Finite-size gap criteria for an isotropic spin-½ ladder with an exact ground state

On an infinite chain with the rung singlet |s⟩ and the rung triplets |+⟩, |0⟩, |−⟩, Ω has amplitudes ⋯A(s₁)A(s₂)⋯, where
A(s) = [[5,0], [0,5]]
A(+) = [[0,18], [0,0]]
A(0) = [[3,0], [0,−3]]
A(−) = [[0,0], [−1,0]]
In H = Σhᵢ, each h projects 2 adjacent sites on the kernel of their density matrix in Ω. Bound the bulk gap Δ.

All bounds are rounded outwards (lower ones down, upper ones up). The percentage width comes from the printed bounds, as does the percentage after “at least”, which is rounded down.

The entries of A(s₁)A(s₂) give the 2-site states that occur in Ω:
(1,1): 25|ss⟩ + 15|s0⟩ − 18|+−⟩ + 15|0s⟩ + 9|00⟩
(1,2): 90|s+⟩ + 90|+s⟩ − 54|+0⟩ + 54|0+⟩
(2,1): −5|s−⟩ + 3|0−⟩ − 5|−s⟩ − 3|−0⟩
(2,2): 25|ss⟩ − 15|s0⟩ − 15|0s⟩ + 9|00⟩ − 18|−+⟩
They span 4 of 16 dimensions. Products of length 1 span all 2×2 matrices and 2 sites have exactly 4 zero-energy states. So on any longer stretch those differ only by their end indices, and Ω is the infinite chain's only one. The range of h is the orthogonal complement, spanned by these orthogonal vectors (squared norms in brackets):
φ₁ = |++⟩ (1)
φ₂ = |−−⟩ (1)
φ₃ = |s0⟩ − |0s⟩ (2); φ₄ = |+−⟩ + 2|00⟩ + |−+⟩ (6); φ₅ = 3|s0⟩ + 5|+−⟩ + 3|0s⟩ − 5|−+⟩ (68); φ₆ = 27|ss⟩ + 25|+−⟩ − 25|00⟩ + 25|−+⟩ (2604)
φ₇ = |s+⟩ − |+s⟩ (2); φ₈ = |+0⟩ + |0+⟩ (2); φ₉ = 3|s+⟩ + 3|+s⟩ + 5|+0⟩ − 5|0+⟩ (68)
φ₁₀ = |s−⟩ − |−s⟩ (2); φ₁₁ = |0−⟩ + |−0⟩ (2); φ₁₂ = 3|s−⟩ + 5|0−⟩ + 3|−s⟩ − 5|−0⟩ (68)

H² is H plus anticommutators, and only those of overlapping terms can be negative. Projectors obey {h₁,h₂} ≥ −c(h₁ + h₂), where c² is the largest eigenvalue x < 1 of h₁h₂. Its distinct blocks with such an x above 0, with the inner products of the unnormalized vectors:
On the 20 states connected to |sss⟩ h₁ and h₂ have ranks 14 and 14; x = 0.124
On the 15 states connected to |ss+⟩ h₁ and h₂ have ranks 11 and 11; x = 0.0949
φ₁|s⟩, φ₁|0⟩, φ₇|+⟩, φ₈|+⟩, φ₉|+⟩ against |s⟩φ₁, |0⟩φ₁, |+⟩φ₇, |+⟩φ₈, |+⟩φ₉: [[0,0,−1,0,3], [0,0,0,1,5], [1,0,−1,0,−3], [0,1,0,1,−5], [3,−5,3,5,−16]]; (289x − 16)(x − 1)⁴ = 0; x = 16/289
So c ≤ 0.353: H² ≥ (1 − 2c)H gives Δ ≥ 0.294.

Finite-size criteria. Let εₘ be the least nonzero level of m consecutive terms. Here ε₅ ≥ 0.4721, so for weights wⱼ the translates of (Σwⱼhⱼ)² sum to at least ε₅(Σwⱼ)²H/5, by Cauchy–Schwarz. That sum counts the products of terms n apart with weight qₙ = Σwⱼwⱼ₊ₙ. Compared with q₁H², it lacks only products of commuting terms, which are ≥ 0, and h² = h bounds its excess.
Knabe's flat weights: w = (1, 1, 1, 1, 1), q = (5, 4, 3, 2, 1), so 4H² + H ≥ (5²/5)·0.4721H, and Δ ≥ 0.340.
Gosset and Mozgunov's j(m + 1 − j): w = (5, 8, 9, 8, 5), q = (259, 224, 154, 80, 25), so 224H² + 35H ≥ (35²/5)·0.4721H, and Δ ≥ 0.360.

The transfer map E(X) = ΣA(s)XA(s)ᵀ is [[34,324], [1,34]] on X₁₁,X₂₂ and 16 on X₁₂ (likewise transposed). From (x − 16)³(x − 52) = 0 its top eigenvalue is λ = 52, with left eigenvector L = diag(1, 18) and right R = diag(18, 1). The next in modulus is 16, so the correlation length is 0.848.

Upper bound. Superpose, with phases zˣ = e^(ikx), the states in which site x has B in place of A, where B(s) = 2e₂₁, B(+) = 3e₁₁ + 3e₂₂, B(0) = 0, B(−) = 0 in matrix units eᵢⱼ. A term of H feels only the copies with B under it, and each φ with N ≠ 0 contributes:
φ | N = ⟨φ|BA + zAB⟩ | tr(N†LNR)/‖φ‖²
φ₁ | (54+54z)e₁₂ | 5832 + 5832 cos k
φ₃ | (6+6z)e₂₁ | 11664 + 11664 cos k
φ₄ | (−3−3z)e₂₁ | 972 + 972 cos k
φ₅ | (3−3z)e₂₁ | 1458/17 − (1458/17) cos k
φ₆ | (195+195z)e₂₁ | 2053350/217 + (2053350/217) cos k
φ₇ | (−15−21z)e₁₁ + (21+15z)e₂₂ | 11988 + 11340 cos k
φ₈ | (9+9z)e₁₁ + (−9−9z)e₂₂ | 2916 + 2916 cos k
φ₉ | (90+108z)e₁₁ + (108+90z)e₂₂ | 177876/17 + (174960/17) cos k
The sum 53384 + 52392 cos k, over λ²tr(LR) = 97344, is the energy per site: 1.087 at k = 0. Copies 0,1,2,3 sites apart overlap by 45/52, 9/16, 9/52, 9/169, and the Fourier sum of all overlaps is the squared norm per site, 259/104. So Δ ≤ 0.437. The single mode Σₓe^(ikx)(Oₓ − ⟨O⟩)Ω with O = |s⟩⟨+| and k = 0 gives 0.554. Optimizing B on 1, 2, 3, 4 sites (12, 48, 192, 768 parameters, 5 s) gives Δ ≤ 0.436, 0.434, 0.434, 0.434 at k = 0.

The lower bounds from each length follow. A semidefinite program also finds a γ for which H² − γH splits into positive m-term pieces and positive distant products, so Δ ≥ γ.
m | largest matrix | εₘ ≥ | Knabe | Gosset–Mozgunov | unknowns in the program | γ | seconds
2 | 20 | 0.6476 | 0.2952 | 0.2952 | 24 | 0.380 | 0.05
3 | 70 | 0.5362 | 0.3043 | 0.328 | 425 | 0.420 | 0.3
4 | 252 | 0.4924 | 0.3232 | 0.348 | – | not run | 0.1
5 | 924 | 0.4721 | 0.340 | 0.360 | – | not run | 2

So 0.420 ≤ Δ ≤ 0.434, a width of 3.2% of the upper bound. The level ε₅ exceeds Δ by at least 8.7%.

Multiplying A(s) by t and rebuilding h gives these brackets, from γ on 3 terms and B on 3 sites:
t | correlation length | Δ
1/3 | 0.639 | 0.584 to 0.592
1/2 | 0.401 | 0.835 to 0.836
1 | 0.848 | 0.420 to 0.434
2 | 3.00 | 0.0230 to 0.0510
3 | 6.49 | 0 to 0.0115